The order of the low levels of LiHe₂H⁶⁺ (triangle with a tail, R = 1.25 bohr)

Two electrons move in the continuum around fixed nuclei: He(1), He(2) and Li form an equilateral triangle of side R, and H is a distance R beyond Li, on the line from the triangle's centre, where R = 1.25. In atomic units Ĥ = h₁ + h₂ + 1/r₁₂, with h = −∇²/2 − 2/r_He(1) − 2/r_He(2) − 3/r_Li − 1/r_H. Energies omit the nuclear repulsion, 3/1.25 + 4/1.25 + 2·6/1.25 + 2·2/2.415 ≈ 16.856. The point group is C2v, with He(1) at (0, 0.63, −0.70), He(2) at (0, −0.63, −0.70), Li at (0, 0, 0.39) and H at (0, 0, 1.64). Levels are numbered 1¹A₁, 2¹A₁, … in each sector. How much of their order can be proved?

Bounds are rounded outwards (lower ones down, upper ones up). Gaps come from the printed numbers.

The states of h below −1.66 are counted by the eigenvalues above 1 of its Birman–Schwinger kernel. Expanding that in 2024 Sturmians, with a bound on the rest, shows that eigenvalue number 28 is at most 0.976, so there are only 27: 12×a₁ + 6×b₂ + 6×b₁ + 3×a₂. Gaussian orbitals |i⟩ approximate those, and 2×b₁ + b₂ + 4×a₁ + a₂ more allow for correlation. Bounds on their residuals prove h ≥ Σ eᵢ|i⟩⟨i| − 1.66(1 − P), where P projects on all 35. These are the main ones used below, with their radius about the centre of charge, their mean inverse distance from each kind of centre (which shows where they sit) and their e:

orbital | √⟨r²⟩ | ⟨1/r_He(1)⟩ | ⟨1/r_Li⟩ | ⟨1/r_H⟩ | e
1a₁ | 0.665 | 0.92 | 2.81 | 0.73 | −8.632
2a₁ | 1.03 | 1.46 | 1.25 | 0.52 | −6.429
1b₂ | 1.13 | 1.49 | 0.87 | 0.45 | −5.557
1b₁ | 1.23 | 0.79 | 0.99 | 0.55 | −4.406
3a₁ | 1.6 | 0.56 | 1.03 | 1.28 | −4.133
2b₂ | 1.4 | 0.81 | 0.94 | 0.65 | −3.631
4a₁ | 1.6 | 0.75 | 0.82 | 0.55 | −3.403
5a₁ | 2.0 | 0.71 | 0.66 | 0.55 | −3.089

Without repulsion a configuration has its bare energy, the sum of its e. A state with an electron outside P is only known to lie above −8.632 − 1.66 = −10.292, a ceiling on every bound from these orbitals. Bazley's projection restores part of the repulsion: by Cauchy–Schwarz, 1/r₁₂ is at least the operator that is (Q r₁₂ Q)⁻¹ on a set Q of configurations and 0 elsewhere, so that replacement lowers every level. Here Q holds all 1225 products, and the true Ĥ in the same space gives upper bounds (47 s). Each gap is relative to the level's distance below the one-electron ion at −8.630.

level | leading configuration (uncertified) | its bare energy | lower | upper | gap
1¹A₁ | (1a₁)² 94% | −8.632 − 8.632 = −17.264 | −15.800 | −15.687 | 1.6%
1³A₁ | 1a₁ 2a₁ over 99% | −8.632 − 6.429 = −15.061 | −14.255 | −14.236 | 0.34%
2¹A₁ | 1a₁ 2a₁ 93% | −8.632 − 6.429 = −15.061 | −13.912 | −13.796 | 2.2%
1³B₂ | 1a₁ 1b₂ over 99% | −8.632 − 5.557 = −14.189 | −13.414 | −13.381 | 0.69%
1¹B₂ | 1a₁ 1b₂ 98% | −8.632 − 5.557 = −14.189 | −13.313 | −13.248 | 1.4%
1³B₁ | 1a₁ 1b₁ 98% | −8.632 − 4.406 = −13.038 | −12.233 | −12.213 | 0.56%
1¹B₁ | 1a₁ 1b₁ 96% | −8.632 − 4.406 = −13.038 | −12.123 | −12.077 | 1.3%
2³A₁ | 1a₁ 3a₁ 98% | −8.632 − 4.133 = −12.765 | −12.038 | −12.019 | 0.56%
3¹A₁ | 1a₁ 3a₁ 80% | −8.632 − 4.133 = −12.765 | −11.944 | −11.878 | 2.0%
4¹A₁ | (2a₁)² 78% | −6.429 − 6.429 = −12.858 | −11.862 | −11.796 | 2.1%
2³B₂ | 1a₁ 2b₂ 96% | −8.632 − 3.631 = −12.263 | −11.519 | −11.480 | 1.4%
2¹B₂ | 1a₁ 2b₂ 91% | −8.632 − 3.631 = −12.263 | −11.473 | −11.411 | 2.2%
3³A₁ | 1a₁ 4a₁ 98% | −8.632 − 3.403 = −12.035 | −11.375 | −11.352 | 0.84%
5¹A₁ | 1a₁ 4a₁ 87% | −8.632 − 3.403 = −12.035 | −11.328 | −11.281 | 1.8%
3³B₂ | 2a₁ 1b₂ 97% | −6.429 − 5.557 = −11.986 | −11.241 | −11.208 | 1.3%
4³A₁ | 1a₁ 5a₁ 97% | −8.632 − 3.089 = −11.721 | −11.181 | −11.164 | 0.67%

The same calculation puts every other level at −11.145 or above, so exactly 8·1 + 8·3 = 32 states lie lower, counting each level's spin and spatial degeneracy. The proved order is 1¹A₁ < 1³A₁ < 2¹A₁ < 1³B₂ < 1¹B₂ < 1³B₁ < 1¹B₁ < 2³A₁ < 3¹A₁ < 4¹A₁ < 2³B₂ < 2¹B₂ < 3³A₁ < 5¹A₁ < 3³B₂ < 4³A₁. Repulsion puts 3¹A₁ below 4¹A₁, although 1a₁ 3a₁ starts 0.093 above (2a₁)².

Separate Temple–Lehmann bounds with correlated Gaussians narrow 1¹A₁ to [−15.6962054, −15.6961381], 1³A₁ to [−14.2377496, −14.2376820], 2¹A₁ to [−13.80894, −13.80848] and 1³B₂ to [−13.384564, −13.384456].

Where one configuration makes up at least half of both a triplet and a singlet of the same symmetry, the best of these enclosures test Hund's rule. The means are those of the pure configuration in each spin:

configuration | levels | ⟨r₁₂⟩ | ⟨1/r₁₂⟩ | singlet − triplet | lower level
1a₁ 2a₁ | 1³A₁, 2¹A₁ | 1.35, 1.09 | 0.837, 1.27 | [0.4287420, 0.4292696] | triplet
1a₁ 1b₂ | 1³B₂, 1¹B₂ | 1.38, 1.25 | 0.819, 0.997 | [0.071456, 0.136564] | triplet
1a₁ 1b₁ | 1³B₁, 1¹B₁ | 1.37, 1.23 | 0.855, 1.04 | [0.090, 0.156] | triplet
1a₁ 3a₁ | 2³A₁, 3¹A₁ | 1.51, 1.45 | 0.774, 0.963 | [0.075, 0.160] | triplet
1a₁ 2b₂ | 2³B₂, 2¹B₂ | 1.45, 1.39 | 0.815, 0.943 | [0.007, 0.108] | triplet
1a₁ 4a₁ | 3³A₁, 5¹A₁ | 1.64, 1.63 | 0.708, 0.791 | [0.024, 0.094] | triplet